Frustrating spins 1 on a tetrahedron with a dangling site

All 5 sites have spin s = 1. H = Σ J Sᵢ·Sⱼ over 7 bonds:
J = 2 on 4–5
J = 1 on 1–3, 1–4, 2–3, 2–4
J = x on 1–2, 3–4
As x rises from 0, bound the first point x* at which the ground state's total spin changes.

Bounds are rounded outwards (lower ones down, upper ones up), and the intercepts and slopes of the states' lines are rounded up. Percentages come from the printed bounds.

Write H = A + xB. For x ≤ 0, Lieb–Mattis applies to the sublattices {1,2,5} and {3,4}, of spins 3×1 = 3 and 2×1 = 2, so S = 1. Let E be the lowest energy with S = 1, and F that of the other 5 sectors. Certified diagonalization (<0.1 s) gives, at x = 0:
S | multiplets | energy ≥ | slope ⟨B⟩ ≤
0 | 6 | −6.646 | 1.756
1 | 15 | −8.384 | 1.843
2 | 15 | −6.650 | 1.582
3 | 10 | −3.901 | 1.239
4 | 4 | 0.290 | 1.547
The one sector left out has energy ≥ 5.999.

Split B into solvable pieces:
  S₁·S₂ ≥ −1×(1 + 1) = −2
  S₃·S₄ ≥ −1×(1 + 1) = −2
So B ≥ −2 − 2 = −4. By Weyl, F ≥ −6.65 − 4x while E's state at x = 0 gives E ≤ −8.383 + 1.843x, so x* ≥ 1.733/5.843 ≥ 0.296.

E and F are concave, so they lie above their chords and below their states' lines ⟨A⟩ + x⟨B⟩. The spin holds while one of E's lines is under F's chords, and has changed once one of F's lines is under E's chords. A coarse scan first finds the spin changed at x = 1, so start there.
x = 1: E ≥ −6.646 with line −3.502 − 3.142x, and F ≥ −7.001 (S = 0) with line −5.999 − 0.999x.
  −8.383 + 1.843x minus F's chord is −1.733 at 0 and 0.461 at 1, so x* ≥ 1×1.733/2.194 ≥ 0.789.
  −5.999 − 0.999x minus E's chord is 2.385 at 0 and −0.352 at 1, so x* ≤ 1×2.385/2.737 ≤ 0.872.
x = 0.85: E ≥ −6.887 with line −8.281 + 1.641x, and F ≥ −6.865 (S = 0) with line −6.173 − 0.813x.
  [0, 0.85] is safe: at worst, at 0.85, −6.886 < −6.865.
  −8.281 + 1.641x minus F's chord is −0.02115 at 0.85 and 0.361 at 1, so x* ≥ 0.85 + 0.15×0.02115/0.38215 ≥ 0.8583.
  −6.173 − 0.813x minus E's chord is 0.02295 at 0.85 and −0.34 at 1, so x* ≤ 0.85 + 0.15×0.02295/0.36295 ≤ 0.8595.

So 0.8583 ≤ x* ≤ 0.8595. The width is 0.14% of the lower end, and Weyl's bound reached 34% of that end. To first order in x, S = 2 would cross at (−6.65 + 8.384)/(1.843 − 1.582) ≈ 6.64. Classical spins start to cant near 1.00. Further diagonalization finds a ground state with S = 0 at x = 0.862 and 1; S = 1 at x = 1.5, 2, 3, 5 and 10.